The quantum defect of the 1s ns series around a charge 12 with an inner particle of mass 2 and charge −1

In atomic units and in the continuum, with a fixed centre, H = p₁²/4 + p₂²/2 − 12/r₁ − 12/r₂ + 1/r₁₂. Write its levels with L = 0 and even parity as −144 + εₙ, for n = 1, 2, …, and bound εₙ.

Final and intermediate bounds are rounded outwards (lower ones down, upper ones up), with their coefficients rounded in the safe direction. Gaps come from the printed bounds.

1. Projection. Let P put particle 1 in e^(−24r), at −144. States orthogonal to P lie above −36 − 72 = −108 even without repulsion. As ⟨r₁²⟩ = 1/192 ≤ 0.0722², Pr₁₂P ≤ √(r² + 0.0722²)P, with r = r₂. By Cauchy–Schwarz 1/r₁₂ ≥ P(Pr₁₂P)⁻¹P, so the εₙ lie above the s levels of V = −12/r + 1/√(r² + 0.0722²).

2. Tangents. With y = r/0.0722, the repulsion is 0.0722f(y)/r², where f = y²/√(1 + y²). Its slope y(y² + 2)/(1 + y²)^(3/2) rises until y = √2 and then stays above 1, so f lies above its tangents of slope at most 1, whose coefficients are rounded down here. Each gives a Coulomb potential with a 1/r² term, which is solved by lowering ℓ and n by some δ. The rows include the best of six tangents tried.
At y = 7/24, the line 0.538y − 0.0753 gives V ≥ −11.462/r − 0.00544/r², δ = 0.5 − √(0.5² − 0.01088) ≤ 0.0111 and ε₁ ≥ −11.462²/(2·0.9889²) ≥ −67.18.
At y = 5/12, the line 0.712y − 0.137 gives V ≥ −11.288/r − 0.00990/r², δ = 0.5 − √(0.5² − 0.0198) ≤ 0.0203 and ε₁ ≥ −11.288²/(2·0.9797²) ≥ −66.38.
At y = 8/15, the line 0.836y − 0.196 gives V ≥ −11.164/r − 0.0142/r², δ = 0.5 − √(0.5² − 0.0284) ≤ 0.0293 and ε₁ ≥ −11.164²/(2·0.9707²) ≥ −66.14.
At y = 3/4, the line 0.984y − 0.288 gives V ≥ −11.016/r − 0.0208/r², δ = 0.5 − √(0.5² − 0.0416) ≤ 0.0435 and ε₁ ≥ −11.016²/(2·0.9565²) ≥ −66.33.
At y² = (√5 − 1)/2, the line y − 0.301 gives V ≥ −11/r − 0.0218/r², δ = 0.5 − √(0.5² − 0.0436) ≤ 0.0457 and ε₁ ≥ −11²/(2·0.9543²) ≥ −66.44.

3. Trial states. The cloud of e^(−24r) has the potential 1/r − (24 + 1/r)e^(−48r) < 1/r. So outer orbitals of charge 11 give εₙ ≤ −121/(2n²), by min–max. For e^(−11r) the exponential term takes off a further (11/35)³·(24 + 35) ≥ 1.8, so ε₁ ≤ −121/2 − 1.8 = −62.3.

Result: −66.14 ≤ ε₁ ≤ −62.3. Relative to the fully screened binding energy, 121/2, the gaps are 8.1% (slope 0.538), 6.7% (slope 0.712), 6.3% (slope 0.836), 6.7% (slope 0.984) and 6.8% (slope 1). Higher up, with the best of these lines each time:
−15.85 ≤ −11²/(2·1.9543²) ≤ ε₂ ≤ −121/8 ≤ −15.12
−6.94 ≤ −11²/(2·2.9543²) ≤ ε₃ ≤ −121/18 ≤ −6.72
−2.465 ≤ −11²/(2·4.9543²) ≤ ε₅ ≤ −121/50 = −2.42
−0.15195 ≤ −11²/(2·19.9543²) ≤ ε₂₀ ≤ −121/800 = −0.15125
Every member's quantum defect lies between 0 and 0.0457.

Second case. With a fixed centre, H = p₁²/4 + p₂²/2 − 36/r₁ − 12/r₂ + 3/r₁₂. Write its levels with L = 0 and even parity as −1296 + εₙ, for n = 1, 2, …, and bound εₙ.

1. Projection. Let P put particle 1 in e^(−72r), at −1296. States orthogonal to P lie above −324 − 72 = −396 even without repulsion. As ⟨r₁²⟩ = 1/1728 ≤ 0.0241², Pr₁₂P ≤ √(r² + 0.0241²)P, with r = r₂. By Cauchy–Schwarz 1/r₁₂ ≥ P(Pr₁₂P)⁻¹P, so the εₙ lie above the s levels of V = −12/r + 3/√(r² + 0.0241²).

2. Tangents. With y = r/0.0241, the repulsion is 0.0723f(y)/r², where f = y²/√(1 + y²).
At y = 8/15, the line 0.836y − 0.196 gives V ≥ −9.492/r − 0.0142/r², δ = 0.5 − √(0.5² − 0.0284) ≤ 0.0293 and ε₁ ≥ −9.492²/(2·0.9707²) ≥ −47.81.
At y = 3/4, the line 0.984y − 0.288 gives V ≥ −9.048/r − 0.0209/r², δ = 0.5 − √(0.5² − 0.0418) ≤ 0.0438 and ε₁ ≥ −9.048²/(2·0.9562²) ≥ −44.77.
At y² = (√5 − 1)/2, the line y − 0.301 gives V ≥ −9/r − 0.0218/r², δ = 0.5 − √(0.5² − 0.0436) ≤ 0.0457 and ε₁ ≥ −9²/(2·0.9543²) ≥ −44.48.

3. Trial states. The cloud of e^(−72r) has the potential 1/r − (72 + 1/r)e^(−144r) < 1/r. So outer orbitals of charge 9 give εₙ ≤ −81/(2n²), by min–max. For e^(−9r) the exponential term takes off a further 3·(1/9)³·(72 + 81) ≥ 0.62, so ε₁ ≤ −81/2 − 0.62 = −41.12.

Result: −44.48 ≤ ε₁ ≤ −41.12. Relative to the fully screened binding energy, 81/2, the gaps are 16.5% (slope 0.836), 9.0% (slope 0.984) and 8.3% (slope 1). Higher up, with the best of these lines each time:
−10.61 ≤ −9²/(2·1.9543²) ≤ ε₂ ≤ −81/8 ≤ −10.12
−4.65 ≤ −9²/(2·2.9543²) ≤ ε₃ ≤ −9/2 = −4.5
−1.651 ≤ −9²/(2·4.9543²) ≤ ε₅ ≤ −81/50 = −1.62
−0.10172 ≤ −9²/(2·19.9543²) ≤ ε₂₀ ≤ −81/800 = −0.10125
Every member's quantum defect lies between 0 and 0.0457.